A sum of squares for a Heisenberg magnet on a graph of seven sites and ten bonds

Site i has spin sᵢ and spin vector Sᵢ (ħ = 1). Enclose the lowest eigenvalue E₀ of
  (a) H = 2S₁·S₂ + 2S₁·S₃ + 3S₂·S₄ + 3S₂·S₅ + 3S₃·S₄ + 3S₃·S₅ + 2S₄·S₅ + 2S₄·S₆ + 2S₅·S₆ + S₆·S₇, with all spins 1/2
  (b) H = S₁·S₂ + S₁·S₃ + S₂·S₄ + S₂·S₅ + S₃·S₄ + S₃·S₅ + S₄·S₅ + S₄·S₆ + S₅·S₆ + S₆·S₇, with all spins 1/2

Bounds are rounded outwards (lower ones down, upper ones up). Percentages come from the rounded numbers as printed.

(a) The aim is to write the energy as a constant plus squares A†A, whose means cannot be negative. Write [i j] for 4Sᵢ·Sⱼ. For spins ½, [i j]² = 3 − 2[i j] and [i j][j k] + [j k][i j] = 2[i k]. H is unchanged by the site permutations (2 3) and (4 5). Average the ground state over the group that these generate, and write ≃ between operators that then have equal means. Let K = 4H ≃ 4[1 2] + 12[2 4] + 2[4 5] + 4[4 6] + [6 7], and take
  A₁ = 11 + [1 6] + 3[4 6] + 3[5 6] + 2[6 7]
    A₁² = 190 + 20[1 6] + 48[4 6] + 48[5 6] + 36[6 7] + 6[1 4] + 6[1 5] + 4[1 7] + 18[4 5] + 12[4 7] + 12[5 7] ≃ 190 + 20[1 6] + 96[4 6] + 36[6 7] + 12[1 4] + 4[1 7] + 18[4 5] + 24[4 7]
  A₂ = [1 2] + [1 3] + 2[1 4] + 2[1 5] + [1 6]
    A₂² = 33 − 2[1 2] + 2[2 3] + 4[2 4] + 4[2 5] + 2[2 6] − 2[1 3] + 4[3 4] + 4[3 5] + 2[3 6] − 8[1 4] + 8[4 5] + 4[4 6] − 8[1 5] + 4[5 6] − 2[1 6] ≃ 33 − 4[1 2] + 2[2 3] + 16[2 4] + 4[2 6] − 16[1 4] + 8[4 5] + 8[4 6] − 2[1 6]
  A₃ = 4 + [1 3] + [2 3] + [3 4] + [3 5]
    A₃² = 28 + 6[1 3] + 6[2 3] + 6[3 4] + 6[3 5] + 2[1 2] + 2[1 4] + 2[1 5] + 2[2 4] + 2[2 5] + 2[4 5] ≃ 28 + 8[1 2] + 6[2 3] + 16[2 4] + 4[1 4] + 2[4 5]
Let W = A₁² + 6A₂² + 21A₃², and compare it with the energy term by term:
operator | coefficient in W | in 36K
[1 2] | 6·(−4) + 21·8 = 144 | 144
[2 4] | 6·16 + 21·16 = 432 | 432
[4 5] | 18 + 6·8 + 21·2 = 108 | 72
[4 6] | 96 + 6·8 = 144 | 144
[6 7] | 36 | 36
[1 6] | 20 + 6·(−2) = 8 | 0
[1 4] | 12 + 6·(−16) + 21·4 = 0 | 0
[1 7] | 4 | 0
[4 7] | 24 | 0
[2 3] | 6·2 + 21·6 = 138 | 0
[2 6] | 6·4 = 24 | 0
1 | 190 + 6·33 + 21·28 = 976 | 0
So 36K ≃ W − 976 − 36[4 5] − 8[1 6] − 4[1 7] − 24[4 7] − 138[2 3] − 24[2 6]. As ⟨W⟩ ≥ 0 and each bracket is −3 or 1, 4E₀ ≥ (−976 − 36 − 8 − 4 − 24 − 138 − 24)/36 = −605/18 ≥ −33.6112.

For an upper bound, take 5a + 5b − 4c, where a = (1,2)(3,4)(5,6), b = (1,3)(2,5)(4,6), c = (1,6)(2,4)(3,5) are products of singlets (↑↓ − ↓↑)/√2, with the free spin up. Between two of them, Sᵢ·Sⱼ is −3/4 or 3/4 times the overlap if their bonds link i to j in an odd or even number of steps, and otherwise 0. So
  ⟨a|H|a⟩ = (3/4)(−2 − 3 − 2) = −21/4
  ⟨a|b⟩ = 1/4, ⟨a|H|b⟩ = (3/16)(−2 − 2 − 3 − 3 − 3 − 3 + 2 − 2 − 2) = −27/8
  ⟨a|c⟩ = −1/4, ⟨a|H|c⟩ = (−3/16)(−2 − 2 − 3 − 3 − 3 − 3 + 2 − 2 − 2) = 27/8
  ⟨b|H|b⟩ = (3/4)(−2 − 3 − 2) = −21/4
  ⟨b|c⟩ = −1/4, ⟨b|H|c⟩ = (−3/16)(−2 − 2 − 3 − 3 − 3 − 3 + 2 − 2 − 2) = 27/8
  ⟨c|H|c⟩ = (3/4)(−3 − 3) = −9/2
and ⟨H⟩ = [25·(−21/4) + 50·(−27/8) − 40·(27/8) + 25·(−21/4) − 40·(27/8) + 16·(−9/2)]/[25 + 50·(1/4) − 40·(−1/4) + 25 − 40·(−1/4) + 16] = −3093/394 ≤ −7.8502.

Hence −8.4028 ≤ E₀ ≤ −7.8502, a gap of 7.0% of the trial energy's depth below the spectrum's mean (at 0). Numerically (uncertified) E₀ ≈ −7.9942, so the lower bound has 74% of the slack.

(b) Average as before. Let K = 4H ≃ 2[1 2] + 4[2 4] + [4 5] + 2[4 6] + [6 7], and take
  A₁ = 5 + [1 3] + [3 4] + [3 5]
    A₁² = 34 + 8[1 3] + 8[3 4] + 8[3 5] + 2[1 4] + 2[1 5] + 2[4 5] ≃ 34 + 8[1 2] + 16[2 4] + 4[1 4] + 2[4 5]
  A₂ = [1 4] + [1 5]
    A₂² = 6 − 2[1 4] + 2[4 5] − 2[1 5] ≃ 6 − 4[1 4] + 2[4 5]
  A₃ = 5 + [4 6] + [5 6] + [6 7]
    A₃² = 34 + 8[4 6] + 8[5 6] + 8[6 7] + 2[4 5] + 2[4 7] + 2[5 7] ≃ 34 + 16[4 6] + 8[6 7] + 2[4 5] + 4[4 7]
Let W = 2A₁² + A₂² + A₃²:
operator | in W | in 8K
[1 2] | 2·8 = 16 | 16
[2 4] | 2·16 = 32 | 32
[4 5] | 2·2 + 2 + 2 = 8 | 8
[4 6] | 16 | 16
[6 7] | 8 | 8
[1 4] | 2·4 − 4 = 4 | 0
[4 7] | 4 | 0
1 | 2·34 + 6 + 34 = 108 | 0
So 8K ≃ W − 108 − 4[1 4] − 4[4 7]. Thus 4E₀ ≥ (−108 − 4 − 4)/8 = −29/2 = −14.5.

For an upper bound, take 4a + 4b − 3c + 2d, where a = (1,2)(3,4)(5,6), b = (1,3)(2,5)(4,6), c = (1,6)(2,4)(3,5), d = (1,7)(2,5)(3,4). So
  ⟨a|H|a⟩ = (3/4)(−1 − 1 − 1) = −9/4
  ⟨a|b⟩ = 1/4, ⟨a|H|b⟩ = (3/16)(−1 − 1 − 1 − 1 − 1 − 1 + 1 − 1 − 1) = −21/16
  ⟨a|c⟩ = −1/4, ⟨a|H|c⟩ = (−3/16)(−1 − 1 − 1 − 1 − 1 − 1 + 1 − 1 − 1) = 21/16
  ⟨a|d⟩ = −1/4, ⟨a|H|d⟩ = (−3/16)(−1 − 1 − 1 − 1 + 1) = 9/16
  ⟨b|H|b⟩ = (3/4)(−1 − 1 − 1) = −9/4
  ⟨b|c⟩ = −1/4, ⟨b|H|c⟩ = (−3/16)(−1 − 1 − 1 − 1 − 1 − 1 + 1 − 1 − 1) = 21/16
  ⟨b|d⟩ = −1/4, ⟨b|H|d⟩ = (−3/16)(−1 − 1 − 1 − 1 + 1) = 9/16
  ⟨c|H|c⟩ = (3/4)(−1 − 1) = −3/2
  ⟨c|d⟩ = 1/4, ⟨c|H|d⟩ = (3/16)(−1 − 1 − 1 − 1 + 1 + 1) = −3/8
  ⟨d|H|d⟩ = (3/4)(−1 − 1) = −3/2
and ⟨H⟩ = [16·(−9/4) + 32·(−21/16) − 24·(21/16) + 16·(9/16) + 16·(−9/4) − 24·(21/16) + 16·(9/16) + 9·(−3/2) − 12·(−3/8) + 4·(−3/2)]/[16 + 32·(1/4) − 24·(−1/4) + 16·(−1/4) + 16 − 24·(−1/4) + 16·(−1/4) + 9 − 12·(1/4) + 4] = −29/9 ≤ −3.2222.

Hence −3.625 ≤ E₀ ≤ −3.2222, a gap of 13% of the trial energy's depth below the spectrum's mean (at 0). Numerically E₀ ≈ −3.3921, so the lower bound has 58% of the slack.